An electron and two charges in a hard ellipse

Let r₁ and r₂ be the distances from z = −0.25 and z = 0.25 on the axis. An electron is kept to r₁ + r₂ < 1, with ψ = 0 on the boundary and H = −½∇² + 1/r₁ − 3/r₂, in effective atomic units. Enclose E, the lowest level that is even in y, in the continuum (y, z) plane.

Bounds are rounded outwards (lower ones down, upper ones up), as are the least and greatest ratios before they are added. Gaps come from the printed numbers.

Removing the wall and the repulsion gives E ≥ −18.

With ξ, η = (r₁ ± r₂)/0.5 and ψ = f(ξ)g(η), 2r₁r₂(H − ε)ψ/ψ = α(ξ) + β(η), where
  αf = (1 − ξ²)f″ − ξf′ − (0.125εξ² + ξ)f,
  βg = (η² − 1)g″ + ηg′ + (0.125εη² − 2η)g.
For positive f and g that vanish at the wall, min α + min β ≥ 0 proves E ≥ ε, and max α + max β ≤ 0 proves E ≤ ε, since (H − ε)ψ/ψ then has one sign (Barta). Put ξ = 1 + t in f and η = 1 − 2t in g, with derivatives in t from now on. When a quotient's numerator and denominator are expanded in t^j(1 − t)^(n − j), it is a weighted mean of the ratios of their coefficients.

At ε = −15:
  αf = −(2t + t²)f″ − (1 + t)f′ + (0.875 + 2.75t + 1.875t²)f, and a finite α needs f″(1) = −(2/3)f′(1),
  f = (1 − t)(5 − 3t + t²) = 5 − 8t + 4t² − t³,
  α = (99/8 + 3.125t − 7t² − 2.875t³ + 1.875t⁴)/(5 − 3t + t²),
  with ratios (99/8)/5 ≈ 2.4750, 52.625/17 ≈ 3.0956, 76.625/22 ≈ 3.4830, 42/13 ≈ 3.2308, 7.5/3 ≈ 2.5000.
  8βg = −(8t − 8t²)g″ − (4 − 8t)g′ − (31 − 92t + 60t²)g,
  g = 30 − 85t + 109t² − 80t³ + 33t⁴ − 6t⁵,
  β = (−590 + 2099t − 4711t² + 8152t³ − 9619t⁴ + 6822t⁵ − 2532t⁶ + 360t⁷)/[8(30 − 85t + 109t² − 80t³ + 33t⁴ − 6t⁵)],
  with ratios −590/240 ≈ −2.4583, −2031/1000 ≈ −2.0310, −4507/1832 ≈ −2.4602, −4568/1920 ≈ −2.3792, −2791/1224 ≈ −2.2802, −1138/464 ≈ −2.4526, −228/96 ≈ −2.3750, −19/8 ≈ −2.3750.
Since 2.475 − 2.461 > 0, E ≥ −15.

At ε = −7:
  αf = −(2t + t²)f″ − (1 + t)f′ − (0.125 − 0.75t − 0.875t²)f,
  f = (1 − t)(5 − 3t + t²) = 5 − 8t + 4t² − t³,
  α = (7.375 − 3.875t − 7t² − 1.875t³ + 0.875t⁴)/(5 − 3t + t²),
  with ratios 7.375/5 ≈ 1.475, 25.625/17 ≈ 1.507, 25.625/22 ≈ 1.165, 2/13 ≈ 0.154, −4.5/3 ≈ −1.500.
  βg = −(t − t²)g″ − (0.5 − t)g′ − (2.875 − 7.5t + 3.5t²)g,
  g = 24 − 56t + 57t² − 34t³ + 12t⁴ − 2t⁵,
  β = (−41 + 114t − 184.875t² + 247.25t³ − 252t⁴ + 164.75t⁵ − 57t⁶ + 7t⁷)/(24 − 56t + 57t² − 34t³ + 12t⁴ − 2t⁵),
  with ratios −41/24 ≈ −1.708, −173/112 ≈ −1.545, −361.875/225 ≈ −1.608, −402.125/251 ≈ −1.602, −266.75/166 ≈ −1.607, −107.5/64 ≈ −1.680, −21.875/13 ≈ −1.683, −1.875/1 ≈ −1.875.
Since 1.51 − 1.54 < 0, E ≤ −7.

Polynomials fitted to flatten α and β do better, and are checked exactly. Numerical solutions guide the fits and each ε. The ranges are taken at ε ≈ E, and gaps are relative to the free level's binding 18 for charge 3. Degrees 2 and 3 gave no enclosure.
degree | range of α | range of β | lower | upper | relative gap | seconds
4 | 0.076 | 0.11 | −12.7 | −9.1 | 0.20 | 0.1
6 | 6.6e-4 | 0.0019 | −10.665 | −10.625 | 0.0022 | 0.1
8 | 5.3e-6 | 1.6e-5 | −10.64543 | −10.64510 | 1.8e-5 | 0.1
11 | 5.2e-9 | 4.5e-9 | −10.64526452 | −10.64526437 | 8.3e-9 | 0.2
α and β approach the separation constants 1.988 and −1.988 (uncertified).

Varying the wall's ξ:
wall's ξ | lower | upper
1.7 | −3.081 | −3.080
2 | −10.646 | −10.645
2.4 | −14.155 | −14.154
2.8 | −15.299 | −15.298